Lowest level of a quantum-well structure with 350 meV barriers

In this cross-section the outer rectangles reach to infinity. The inner columns are 8, 8 and 4 nm wide, and the inner rows, from the top, 8, 8 and 8 nm high.

  1    2    3   [4]   5
 [6]  [7]   8   [9]  10
 11  [12] [13] [14]  15
[16] [17]  18  [19]  20
 21  [22]  23  [24]  25

Brackets mark the well material, with V = 0 and effective mass m = 0.067. Elsewhere V = 350 meV and m = 0.1. Bound the lowest level E of −∇·c∇ + V in the plane, where c = (38.1/m) meV·nm², and its binding energy below the continuum of the quantum wells. Where is the coarse lower bound's slack?

Bounds, including those on the binding energy, are rounded outwards (lower ones down, upper ones up). Gaps and binding energies come from the printed bounds.

In meV and nm, c = 568.7 in the well and 381.0 outside. Motion along any one column or row costs at least that line's one-dimensional lowest level ε.

line | well widths | ε ≥
column 1, 6, 11, 16, 21 | 8 nm and 8 nm | 45.3
column 2, 7, 12, 17, 22 | unbounded | 0
column 3, 8, 13, 18, 23 | 8 nm | 45.3
column 4, 9, 14, 19, 24 | unbounded | 0
column 5, 10, 15, 20, 25 | no well | 350
row 1, 2, 3, 4, 5 | 4 nm | 110
row 6, 7, 8, 9, 10 | unbounded and 4 nm | 0
row 11, 12, 13, 14, 15 | 20 nm | 10.5
row 16, 17, 18, 19, 20 | unbounded and 4 nm | 0
row 21, 22, 23, 24, 25 | 8 nm and 4 nm | 45.3

The outermost lines put the continuum's edge between 45.374 and 45.375. With ε as the potential along the other axis, and the smaller c throughout, the adiabatic bound is E ≥ 18.3 by columns and 9.3 by rows. Hard walls around an 8 nm strip give E ≤ 568.7×π²/64 ≤ 87.8, too high to show binding.

Hersch's method gives each shared border its own number p, and adds p∫ψ² over that border to the energy on one side and −p∫ψ² on the other, which changes nothing in total. Each rectangle then separates into intervals with these Robin coefficients at their ends (c∂ψ/∂n + pψ = 0), and E is at least the lowest rectangle's level. The table gives each interval's two coefficients and its ground state, with rounded constants and coordinates measured within the rectangle, and adds up the exact levels, each rounded down.

rectangle | x ends: ground state | y ends: ground state | level ≥
1 | (open, −25): exp(0.0656x) | (−345, open): exp(−0.906y) | 350 − 1.7 − 312.5 = 35.8
2 | (25, 345): sin(0.207(8−x) + 0.22) | (−355, open): exp(−0.932y) | 350 + 16.2 − 330.8 = 35.4
3 | (−345, −345): cosh(0.907x − 3.6) | (−15, open): exp(−0.0394y) | 350 − 313.3 − 0.6 = 36.1
4 | (345, 275): cos(0.443x − 0.94) | (−215, open): exp(−0.378y) | 111.3 − 81.3 = 30.0
5 | (−275, open): exp(−0.722x) | (−210, open): exp(−0.551y) | 350 − 198.5 − 115.8 = 35.7
6 | (open, −80): exp(0.141x) | (235, 345): sin(0.269(8−y) + 0.42) | −11.3 + 41.0 = 29.7
7 | (80, 220): sin(0.209(8−x) + 0.49) | (−40, 355): sin(0.0998(8−y) + 0.16) | 24.7 + 5.6 = 30.3
8 | (−220, −190): cosh(0.579(8−x) − 1.3) | (−270, 15): cosh(0.709(8−y) + 0.056) | 350 − 127.7 − 191.4 = 30.9
9 | (190, 340): cos(0.412x − 0.68) | (−195, 215): sinh(0.343(8−y) + 1.5) | 96.5 − 66.9 = 29.6
10 | (−340, open): exp(−0.892x) | (−70, 210): sinh(0.172(8−y) + 0.32) | 350 − 303.5 − 11.3 = 35.2
11 | (open, −255): exp(0.669x) | (−235, −235): cosh(0.625y − 2.5) | 350 − 170.7 − 149.0 = 30.3
12 | (255, 70): sin(0.209x + 0.44) | (10, 40): cos(0.0991y − 0.18) | 24.7 + 5.5 = 30.2
13 | (−70, 105): sinh(0.114(8−x) + 0.72) | (230, 270): sin(0.259(8−y) + 0.50) | −7.4 + 38.1 = 30.7
14 | (−105, 355): sinh(0.0582(4−x) + 0.093) | (205, 195): cos(0.242y − 0.98) | −2.0 + 33.2 = 31.2
15 | (−355, open): exp(−0.932x) | (70, 70): cos(0.191y − 0.77) | 350 − 330.8 + 13.9 = 33.1
16 | (open, −70): exp(0.123x) | (275, 235): sin(0.261y + 0.49) | −8.7 + 38.6 = 29.9
17 | (70, 260): sin(0.209(8−x) + 0.43) | (70, −10): cos(0.0924y − 0.93) | 24.8 + 4.8 = 29.6
18 | (−260, −240): cosh(0.683(8−x) − 1.6) | (0, −230): cosh(0.604y) | 350 − 177.8 − 138.9 = 33.3
19 | (240, 340): cos(0.431x − 0.78) | (205, −205): exp(0.360y) | 105.4 − 74.0 = 31.4
20 | (−340, open): exp(−0.892x) | (220, −70): sinh(0.171y + 0.31) | 350 − 303.5 − 11.2 = 35.3
21 | (open, −210): exp(0.551x) | (open, −275): exp(0.722y) | 350 − 115.8 − 198.5 = 35.7
22 | (210, 345): sin(0.264(8−x) + 0.41) | (open, −70): exp(0.123y) | 39.5 − 8.7 = 30.8
23 | (−345, −305): cosh(0.906(8−x) − 1.4) | (open, 0): 1 | 350 − 312.5 = 37.5
24 | (305, 270): cos(0.432x − 0.89) | (open, −205): exp(0.360y) | 105.9 − 74.0 = 31.9
25 | (−270, open): exp(−0.709x) | (open, −220): exp(0.577y) | 350 − 191.4 − 127.1 = 31.5

Hence E ≥ 29.6, set by rectangles 9 and 17. Subdividing tightens this. Each row below uses the optimal p on its grid for the lower bound, and Rayleigh–Ritz with piecewise biquadratic functions for the upper one. Those end in exponential tails.

parts per inner side | per open side | numbers p | lower | upper | gap/binding | time
1 | 1 | 40 | 30.28 | 38.38 | 67% | 9 ms
2 | 2 | 180 | 32.04 | 33.91 | 16% | 30 ms
4 | 4 | 760 | 32.95 | 33.43 | 4.0% | 0.1 s
8 | 8 | 3120 | 33.25 | 33.38 | 1.1% | 0.5 s
16 | 17 | 13284 | 33.335 | 33.366 | 0.26% | 3.4 s

It binds by 12.008 to 12.040 meV (the table divides by the first), where the adiabatic bound allows 27.1 and the certificate 15.8.

With undivided rectangles, the best p makes all 25 levels equal, and their Lagrange multipliers act as probabilities. On the best trial state the 25 inequalities have a total slack of 33.366 − 30.28 ≈ 3.1. The shares, uncertified, are:

rectangle | multiplier | trial probability | slack
12 | 29.8% | 31.5% | 15.1%
17 | 23.7% | 25.5% | 13.6%
13 | 12.0% | 10.7% | 3.9%
7 | 9.9% | 10.2% | 8.6%
16 | 12.0% | 9.9% | 4.6%
22 | 5.8% | 5.5% | 2.3%
6 | 4.1% | 3.4% | 3.3%
11 | 0.7% | 0.9% | 17.8%
18 | 0.5% | 0.7% | 14.6%
14 | 0.6% | 0.6% | 0.2%
8 | 0.3% | 0.4% | 7.7%
21 | 0.3% | 0.4% | 7.6%
the other 13 together | 0.3% | 0.3% | 0.7%